A Robin wall in a quartic potential

(a) A particle on x > 0, with ψ′(0) = −2ψ(0), has H = −d²/dx² + V with V = x⁴ − x²/4 − x (ħ²/2m = 1). Enclose its lowest energy E₀.
(b) As in (a), with V = x⁴ − x²/4 − 2x.
(c) As in (a), with V = x⁴ − x²/4 − 4x.

Bounds are rounded outwards (lower ones down, upper ones up). Gaps and percentages come from the rounded numbers as printed.

(a) The energy is ∫(ψ′² + Vψ²) − 2ψ(0)². Completing the square with any W gives ∫((ψ′ + Wψ)² + Uψ²), with U = V + W′ − W², plus a boundary term. The boundary term is (W(0) − 2)ψ(0)², so W(0) = 2 gives E₀ ≥ inf U.

For W = 2, U = x⁴ − x²/4 − x − 4, and
  U + 55/12 = x⁴ − x²/4 − x + 7/12 = (x² − 1/2)² + (3/4)(x − 2/3)² ≥ 0
so E₀ ≥ −55/12 > −4.584.

With W = 2 + ax, inf U is largest near a = −0.268. For W = 2 − x/4, U = x⁴ − x²/4 − x − 1/4 − (x²/16 − x + 4), and
  U + 171/40 = x⁴ − 5x²/16 + 1/40 = (x² − 5/32)² + 3/5120 ≥ 0
so E₀ ≥ −171/40 = −4.275.

Upper bound. In this form of the energy a trial state needs no condition at 0. Take ψ = (1 + x/2)φ with φ = e^(−5x/2), so that ψ′/φ = −5x/4 − 2. Averaging over the normalized φ², ⟨xⁿ⁺¹⟩/⟨xⁿ⟩ = (n + 1)/5, so ⟨x⟩ = 1/5, ⟨x²⟩ = 2/25, ⟨x³⟩ = 6/125, ⟨x⁴⟩ = 24/625, ⟨x⁵⟩ = 24/625 and ⟨x⁶⟩ = 144/3125. Then
  norm = ⟨x²/4 + x + 1⟩ = 1/50 + 1/5 + 1 = 61/50
  kinetic = ⟨25x²/16 + 5x + 4⟩ = 1/8 + 1 + 4 = 41/8
  potential = ⟨x⁶/4 + x⁵ + 15x⁴/16 − x³/2 − 5x²/4 − x⟩ = 36/3125 + 24/625 + 9/250 − 3/125 − 1/10 − 1/5 = −744/3125
Also ψ(0)²/∫φ² = 5, so E₀ ≤ (41/8 − 744/3125 − 10)/(61/50) < −4.191.

So −4.275 ≤ E₀ ≤ −4.191, a gap of 22% of the height above the sum of min V and the bare contact level (0.379). Numerically (uncertified) E₀ ≈ −4.2035. On the same scale the lower bounds −4.584 and −4.275 miss it by 100% and 19%, and the upper by 3.3%.

(b) The boundary term is (W(0) − 2)ψ(0)², so W(0) = 2 gives E₀ ≥ inf U.

For W = 2, U = x⁴ − x²/4 − 2x − 4, and
  U + 43/8 = x⁴ − x²/4 − 2x + 11/8 = (x − 5/6)²(x² + 5x/3 + 121/72) + (11/72)(x − 7/6)² ≥ 0
so E₀ ≥ −43/8 = −5.375.

With W = 2 + ax, inf U is largest near a = −0.538. For W = 2 − 11x/20, U = x⁴ − x²/4 − 2x − 11/20 − (121x²/400 − 11x/5 + 4), and
  U + 114/25 = x⁴ − 221x²/400 + x/5 + 1/100 = x(x − 1/2)²(x + 1) + (1/16)(x − 2/5)² + 27x²/200 ≥ 0
so E₀ ≥ −114/25 = −4.56.

With W = 2 + ax + bx², inf U is largest near a = −0.528 and b = 0.154. For W = 2 − 8x/15 + x²/6, U = x⁴ − x²/4 − 2x + x/3 − 8/15 − (x⁴/36 − 8x³/45 + 214x²/225 − 32x/15 + 4), and
  U + 68/15 = 35x⁴/36 + 8x³/45 − 1081x²/900 + 7x/15 = x(x − 1/2)²(35x/36 + 3/20) + x(x − 13/20)² + 7x²/1200 + x/150 ≥ 0
so E₀ ≥ −68/15 > −4.534.

Upper bound. Take ψ = φ = e^(−2x), so that ψ′/φ = −2. Averaging over the normalized φ², ⟨xⁿ⁺¹⟩/⟨xⁿ⟩ = (n + 1)/4, so ⟨x⟩ = 1/4, ⟨x²⟩ = 1/8 and ⟨x⁴⟩ = 3/32. Then
  kinetic = 4
  potential = ⟨x⁴ − x²/4 − 2x⟩ = 3/32 − 1/32 − 1/2 = −7/16
Also ψ(0)²/∫φ² = 4, so E₀ ≤ (4 − 7/16 − 8) = −71/16 < −4.437.

So −4.534 ≤ E₀ ≤ −4.437, a gap of 11% of the height above the sum of min V and the bare contact level (0.902). Numerically (uncertified) E₀ ≈ −4.4562. On the same scale the lower bounds −5.375, −4.560 and −4.534 miss it by 102%, 12% and 8.6%, and the upper by 2.1%.

(c) The boundary term is (W(0) − 2)ψ(0)², so W(0) = 2 gives E₀ ≥ inf U.

For W = 2, U = x⁴ − x²/4 − 4x − 4, and
  U + 109/15 = x⁴ − x²/4 − 4x + 49/15 = (x² − 9/8)² + 2(x − 1)² + 1/960 ≥ 0
so E₀ ≥ −109/15 > −7.267.

With W = 2 + ax, inf U is largest near a = −1.22. For W = 2 − 5x/4, U = x⁴ − x²/4 − 4x − 5/4 − (25x²/16 − 5x + 4), and
  U + 21/4 = x⁴ − 29x²/16 + x = x(x − 2/3)²(x + 1/3) + x(x − 29/32)² + 845x/27648 ≥ 0
so E₀ ≥ −21/4 = −5.25.

Upper bound. Take ψ = (1 − x/4)φ with φ = e^(−3x/2), so that ψ′/φ = 3x/8 − 7/4. Averaging over the normalized φ², ⟨xⁿ⁺¹⟩/⟨xⁿ⟩ = (n + 1)/3, so ⟨x⟩ = 1/3, ⟨x²⟩ = 2/9, ⟨x³⟩ = 2/9, ⟨x⁴⟩ = 8/27, ⟨x⁵⟩ = 40/81 and ⟨x⁶⟩ = 80/81. Then
  norm = ⟨x²/16 − x/2 + 1⟩ = 1/72 − 1/6 + 1 = 61/72
  kinetic = ⟨9x²/64 − 21x/16 + 49/16⟩ = 1/32 − 7/16 + 49/16 = 85/32
  potential = ⟨x⁶/16 − x⁵/2 + 63x⁴/64 − x³/8 + 7x²/4 − 4x⟩ = 5/81 − 20/81 + 7/24 − 1/36 + 7/18 − 4/3 = −187/216
Also ψ(0)²/∫φ² = 3, so E₀ ≤ (85/32 − 187/216 − 6)/(61/72) = −3637/732 < −4.968.

So −5.250 ≤ E₀ ≤ −4.968, a gap of 13% of the height above the sum of min V and the bare contact level (2.25). Numerically (uncertified) E₀ ≈ −5.0066. On the same scale the lower bounds −7.267 and −5.250 miss it by 100% and 11%, and the upper by 1.7%.